The mixture A₆B₂ in a one-dimensional trap, with Gaussian forces

Six bosons A of mass 3 and two bosons B of mass 2 move in ℝ, each with p²/2m + ½mx² (ħ = ω = 1). A pair at distance r has V = 0.2 exp(−r²/2.25) for AA, V = 0.8 exp(−r²/2.25) for AB and V = 0 for BB. E is the ground-state energy.

Bounds, including those on the pairs' levels, are rounded outwards (lower ones down, upper ones up). The gap and percentages come from the printed numbers.

The total mass is 18 + 4 = 22. Post's identity makes H − 1/2 a sum of pair terms ½wp² + ½kr² + V, with k = mm′/22 and w = (m + m′)²/(22mm′). Bazley's projection certifies their levels.
pair | number | k | w | √(wk) | first order | level ≥
AA | 15 | 9/22 | 2/11 | 0.2727 | 0.1364 + 0.1757 | 0.3103
AB | 12 | 3/11 | 25/132 | 0.22727 | 0.1136 + 0.6834 | 0.7166
BB | 1 | 2/11 | 2/11 | 0.1818 | 0.0909 + 0 | 0.0909
So E ≥ 0.5 + 15 × 0.3103 + 12 × 0.7166 + 0.0909 = 13.8446.

The internal kinetic energy of A₆ and B₂ can be reshared, since any normalized mix of pᵢ − P/N, pⱼ − P′/N′ and two species' relative momentum is conjugate to r, with P and P′ their total momenta. A share s from N bosons of total mass M gives like pairs w = 4s/M, and n unlike pairs √w = Σ√(s(N − 1)²/Mn) + √((M + M′)²/22MM′n). A gives 0.89 (was 9/11) to AA and 0.11 (was 2/11) to AB; B gives 0.64 (was 9/11) to AB and 0.36 (was 2/11) to BB (0.26 s to optimize).
pair | w, rounded down | √(wk) | first order | level ≥
AA | 0.89 × 2/9 ≥ 0.19777 | 0.2844 | 0.1422 + 0.1748 | 0.3153
AB | [√(0.11 × 25/216) + √(0.64 × 1/48) + √(11/432)]² ≥ 0.15044 | 0.2026 | 0.1013 + 0.6937 | 0.7092
BB | 0.36 × 1 ≥ 0.36000 | 0.2558 | 0.1279 + 0 | 0.1279
Now E ≥ 0.5 + 15 × 0.3153 + 12 × 0.7092 + 0.1279 = 13.8678.

From above take exp(−½Σar²), with a = 0.37 for AA, 0.064 for AB and 0.28 for BB. A pair has ⟨r²⟩ = (1/2)R and ⟨exp(−r²/2.25)⟩ = (1 + R/2.25)^(−1/2), where R is its resistance in a network of conductances a. Modes within A have stiffness 6 × 0.37 + 2 × 0.064 = 2.348 and within B have stiffness 6 × 0.064 + 2 × 0.28 = 0.944. Energies are rounded up.
pair | R | (1/4)a(1/m + 1/m′) | (1/4)kR | ⟨V⟩ | all such pairs
AA | 2/2.348 ≈ 0.8518 | 0.06167 | 0.08712 | 0.17034 | 4.78695
AB | (5/6)/2.348 + (1/2)/0.944 + 1/0.7680 ≈ 2.1867 | 0.01334 | 0.14910 | 0.56971 | 8.78580
BB | 2/0.944 ≈ 2.11864 | 0.07000 | 0.09631 | 0 | 0.16631
With the centre of mass, E ≤ 14.2391.

So 13.8678 ≤ E ≤ 14.2391. The gap 0.3713 is 4.0% of the trial state's Σ|⟨V⟩| = 9.39, and resharing closed 6% of Post's. Gaussians of the unrounded widths overshoot the reshared levels by totals of 0.0031 for AA, 0.3217 for AB and 0.0109 for BB, leaving 0.0356 for the trial state's extra kinetic energy and rounding.

Changing only AB gives:
V for AB | A's share to AB | Post | reshared | upper
−0.8 exp(−r²/2.25) | 0.471 | −1.896 | −1.753 | −1.748
0.4 exp(−r²/2.25) | 0.09 | 10.549 | 10.574 | 10.592
1.6 exp(−r²/2.25) | 0.41 | 17.355 | 17.451 | 20.342